From D towards DQG, one inequality at a time: thiazyl fluoride (FSN), (4e, 4o)

The model geometry is Cs, with these bond lengths in Å: N–S 1.45; S–F 1.67. Angle: F–S–N 116°. H is the Coulomb Hamiltonian of 4 electrons in the 4 natural orbitals of a ¹A′ CASSCF/cc-pVTZ solution, with 14 inner orbitals (12 a′, 2 a″) kept full. This finite model is defined by its integrals in double precision, and its lower bounds say nothing about the continuum.

Orbitals (Cs labels; main atomic weights):
1 (a′): in-plane π(N–S); N 2p 71%, S 3p 14%
2 (a″): π(N–S); S 3p 54%, N 2p 42%
3 (a″): π*(N–S); N 2p 57%, S 3p 40%
4 (a′): in-plane π*(N–S); S 3p 45%, N 2p 27%, non-valence 12%

The determinant Φ with occupations |2200⟩ lies at −551.3989 hartree. E is H's lowest singlet eigenvalue, in millihartree (mEh) from there, and −E will be called the correlation energy. Starting from the D lower bound, how much does each short violated inequality of type Q or G buy?

Energy bounds are rounded outwards (lower ones down, upper ones up). The gaps and percentages that follow come from the printed numbers.

⟨H⟩ is linear in the one- and two-electron density matrices (the moments), so its minimum under conditions that every state obeys is a lower bound, here certified in interval arithmetic. The minimizing moments are called the optimum. With annihilators a, occupations n = a†a and their total N, ⟨B†B⟩ ≥ 0 for any linear combination B of monomials aa (D), a†a† (Q) or a†a (G). The moments are spin-invariant, and obey the sum rules ⟨X(N − 4)⟩ = ⟨XS_z⟩ = 0 for X = 1 or a†a.

Full CI (12 ¹A′ functions) gives a state Ψ with the leading weights |2200⟩ 0.931, |2020⟩ 0.028, |1111⟩ 0.023, |0202⟩ 0.014, |0022⟩ 0.0019, |0220⟩ 0.0015 and occupations 1.942, 1.916, 0.086, 0.056. Ψ proves E ≤ −75.25 and is numerically exact, so a lower bound's gap to that is its own slack. D gives E ≥ −397.4, a gap of 428% of the correlation energy, and DQG gives E ≥ −78.20 (3.9%, in 0.03 s). Each step below finds a few monomials that expose a violation in the last optimum, imposes the condition on all their combinations (a small block of its matrix), and minimizes again. Progress is given as a share of the way from D to DQG. Moments are uncertified, and those of the D optimum include the occupations 1.715, 1.678, 0.322, 0.285.

Step 1. The optimum violates Q on orbital 1 [in-plane π(N–S)]. For B = a†₁↑a†₁↓, B†B = (1−n₁↑)(1−n₁↓) = 1 − n₁↑ − n₁↓ + n₁↑n₁↓ has the mean 0.017 in Ψ, but −0.715 in that optimum. Then E ≥ −360.8, up by 36.6, and 11% of the way.

Step 2. The optimum violates G on orbitals 1 [in-plane π(N–S)] and 2 [π(N–S)]. Take B₁ = a†₁↑a₂↓ and B₂ = a†₂↑a₁↓.
rounded mean of | Ψ | after step 1
B₁†B₁ = (1−n₁↑)n₂↓ = n₂↓ − n₁↑n₂↓ | 0.018 | 0.015
B₂†B₂ = n₁↓(1−n₂↑) = n₁↓ − n₁↓n₂↑ | 0.031 | −0.116
B₁†B₂ = a†₂↓a₁↑a†₂↑a₁↓ = −a†₂↑a†₂↓a₁↓a₁↑ | −0.008 | 0.598
The last column's −0.116 for B₂ is already impossible, and the cross term makes it worse. For B = B₁ − B₂, ⟨B†B⟩ = 0.015 − 0.116 − 2×0.598 = −1.297, against 0.065 in Ψ. Then E ≥ −337.2, up by 23.6, and 19% of the way.

Step 3. The optimum violates Q on orbitals 2 [π(N–S)] and 3 [π*(N–S)]. Take B₁ = a†₂↑a†₂↓ and B₂ = a†₂↑a†₃↓.
rounded mean of | Ψ | after step 2
B₁†B₁ = (1−n₂↑)(1−n₂↓) = 1 − n₂↑ − n₂↓ + n₂↑n₂↓ | 0.030 | 0.062
B₂†B₂ = (1−n₂↑)(1−n₃↓) = 1 − n₂↑ − n₃↓ + n₂↑n₃↓ | 0.011 | −0.047
B₁†B₂ = −(1 − n₂↑)a†₃↓a₂↓ | 0.003 | 0.275
The last column's −0.047 for B₂ is already impossible, and the cross term makes it worse. For B = B₁ − B₂, ⟨B†B⟩ = 0.062 − 0.047 − 2×0.275 = −0.535, against 0.035 in Ψ. Then E ≥ −291.6, up by 45.6, and 33% of the way.

Step 4. The optimum violates G on orbitals 1 [in-plane π(N–S)], 2 [π(N–S)], 3 [π*(N–S)] and 4 [in-plane π*(N–S)]. Take B₁ = a†₄↓a₁↓, B₂ = a†₂↓a₃↓ and B₃ = a†₁↑a₄↑.
rounded mean of | Ψ | after step 3
B₁†B₁ = n₁↓(1−n₄↓) = n₁↓ − n₁↓n₄↓ | 0.970 | 0.853
B₂†B₂ = (1−n₂↓)n₃↓ = n₃↓ − n₂↓n₃↓ | 0.040 | 0.129
B₃†B₃ = (1−n₁↑)n₄↑ = n₄↑ − n₁↑n₄↑ | 0.026 | 0.127
B₁†B₂ = a†₁↓a₄↓a†₂↓a₃↓ = −a†₁↓a†₂↓a₄↓a₃↓ | −0.055 | −0.328
B₁†B₃ = a†₁↓a₄↓a†₁↑a₄↑ = a†₁↑a†₁↓a₄↓a₄↑ | −0.120 | −0.367
B₂†B₃ = a†₃↓a₂↓a†₁↑a₄↑ = −a†₁↑a†₃↓a₄↑a₂↓ | 0.015 | −0.016
For B = B₁ + B₂ + B₃, the last column gives ⟨B†B⟩ = 0.853 + 0.129 + 0.127 − 2×0.328 − 2×0.367 − 2×0.016 = −0.313, against 0.716 in Ψ. Then E ≥ −259.7, up by 31.9, and 43% of the way.

Step 5. The optimum violates G on orbitals 1 [in-plane π(N–S)] and 4 [in-plane π*(N–S)]. Take B₁ = a†₁↑a₄↓ and B₂ = a†₁↑a₁↓.
rounded mean of | Ψ | after step 4
B₁†B₁ = (1−n₁↑)n₄↓ = n₄↓ − n₁↑n₄↓ | 0.017 | 0.091
B₂†B₂ = (1−n₁↑)n₁↓ = n₁↓ − n₁↑n₁↓ | 0.012 | −0.007
B₁†B₂ = (1 − n₁↑)a†₄↓a₁↓ | 0.002 | 0.122
The last column's −0.007 for B₂ is already impossible, and the cross term makes it worse. For B = B₁ − B₂, ⟨B†B⟩ = 0.091 − 0.007 − 2×0.122 = −0.160, against 0.025 in Ψ. Then E ≥ −253.3, up by 6.4, and 45% of the way.

Step 6. The optimum violates Q on orbitals 1 [in-plane π(N–S)], 2 [π(N–S)] and 3 [π*(N–S)]. Take B₁ = a†₁↑a†₁↓ and B₂ = a†₂↑a†₃↓.
rounded mean of | Ψ | after step 5
B₁†B₁ = (1−n₁↑)(1−n₁↓) = 1 − n₁↑ − n₁↓ + n₁↑n₁↓ | 0.017 | 0.111
B₂†B₂ = (1−n₂↑)(1−n₃↓) = 1 − n₂↑ − n₃↓ + n₂↑n₃↓ | 0.011 | 0.003
B₁†B₂ = a₁↓a₁↑a†₂↑a†₃↓ = a†₂↑a†₃↓a₁↓a₁↑ | 0.000 | −0.132
In the last column the cross term's size exceeds the Cauchy–Schwarz limit √(0.111×0.003) = 0.018. For B = B₁ + B₂, ⟨B†B⟩ = 0.111 + 0.003 − 2×0.132 = −0.150, against 0.028 in Ψ. Then E ≥ −251.1, up by 2.2, and 46% of the way.

Step 7. The optimum violates G on orbitals 3 [π*(N–S)] and 4 [in-plane π*(N–S)]. For B = a†₃↑a₄↓, B†B = (1−n₃↑)n₄↓ = n₄↓ − n₃↑n₄↓ has the mean 0.017 in Ψ, but −0.053 in that optimum. Then E ≥ −242.0, up by 9.1, and 49% of the way.

Step 8. The optimum violates G on orbitals 1 [in-plane π(N–S)], 2 [π(N–S)], 3 [π*(N–S)] and 4 [in-plane π*(N–S)]. Take B₁ = a†₃↓a₂↓, B₂ = a†₂↑a₃↑ and B₃ = a†₁↑a₄↑.
rounded mean of | Ψ | after step 7
B₁†B₁ = n₂↓(1−n₃↓) = n₂↓ − n₂↓n₃↓ | 0.956 | 0.837
B₂†B₂ = (1−n₂↑)n₃↑ = n₃↑ − n₂↑n₃↑ | 0.040 | 0.141
B₃†B₃ = (1−n₁↑)n₄↑ = n₄↑ − n₁↑n₄↑ | 0.026 | 0.118
B₁†B₂ = a†₂↓a₃↓a†₂↑a₃↑ = a†₂↑a†₂↓a₃↓a₃↑ | −0.165 | −0.346
B₁†B₃ = a†₂↓a₃↓a†₁↑a₄↑ = −a†₁↑a†₂↓a₄↑a₃↓ | −0.088 | −0.311
B₂†B₃ = a†₃↑a₂↑a†₁↑a₄↑ = −a†₁↑a†₃↑a₄↑a₂↑ | 0.025 | −0.050
For B = B₁ + B₂ + B₃, the last column gives ⟨B†B⟩ = 0.837 + 0.141 + 0.118 − 2×0.346 − 2×0.311 − 2×0.050 = −0.318, against 0.566 in Ψ. Then E ≥ −199.6, up by 42.4, and 62% of the way.

Step 9. The optimum violates G on orbitals 1 [in-plane π(N–S)], 2 [π(N–S)] and 4 [in-plane π*(N–S)]. Take B₁ = a†₂↑a₄↓ and B₂ = a†₂↑a₁↓.
rounded mean of | Ψ | after step 8
B₁†B₁ = (1−n₂↑)n₄↓ = n₄↓ − n₂↑n₄↓ | 0.010 | 0.043
B₂†B₂ = n₁↓(1−n₂↑) = n₁↓ − n₁↓n₂↑ | 0.031 | 0.022
B₁†B₂ = (1 − n₂↑)a†₄↓a₁↓ | −0.001 | −0.134
In the last column the cross term's size exceeds the Cauchy–Schwarz limit √(0.043×0.022) = 0.031. For B = B₁ + B₂, ⟨B†B⟩ = 0.043 + 0.022 − 2×0.134 = −0.203, against 0.039 in Ψ. Then E ≥ −193.8, up by 5.8, and 64% of the way.

Step 10. The optimum violates Q on orbitals 1 [in-plane π(N–S)] and 4 [in-plane π*(N–S)]. Take B₁ = a†₁↑a†₁↓ and B₂ = a†₁↑a†₄↓.
rounded mean of | Ψ | after step 9
B₁†B₁ = (1−n₁↑)(1−n₁↓) = 1 − n₁↑ − n₁↓ + n₁↑n₁↓ | 0.017 | 0.041
B₂†B₂ = (1−n₁↑)(1−n₄↓) = 1 − n₁↑ − n₄↓ + n₁↑n₄↓ | 0.012 | 0.008
B₁†B₂ = −(1 − n₁↑)a†₄↓a₁↓ | −0.002 | −0.064
In the last column the cross term's size exceeds the Cauchy–Schwarz limit √(0.041×0.008) = 0.018. For B = B₁ + B₂, ⟨B†B⟩ = 0.041 + 0.008 − 2×0.064 = −0.079, against 0.025 in Ψ. Then E ≥ −189.6, up by 4.2, and 65% of the way.

Some later steps, taken in the same way:
step | type | the block's lowest eigenvalue | E ≥ | of the way | gap over −E
15 | G | −0.028 | −175.3 | 70% | 133%
20 | G | −0.0079 | −172.3 | 71% | 129%
30 | G | −0.00024 | −170.6 | 71% | 127%
31 | G | −0.000011 | −170.6 | 71% | 127%

At step 10, withdrawing the block of step 1, 2, 3, 4, 5, 6, 7, 8, 9 or 10 would cost under 0.1, 18.9, 19.7, 67.1, 1.2, 1.4, under 0.1, 51.0, 0.2 or 4.2 mEh. After step 31 the search finds nothing more to add. After step 31, the whole matrices still have an eigenvalue of −0.030 in Q and −0.29 in G.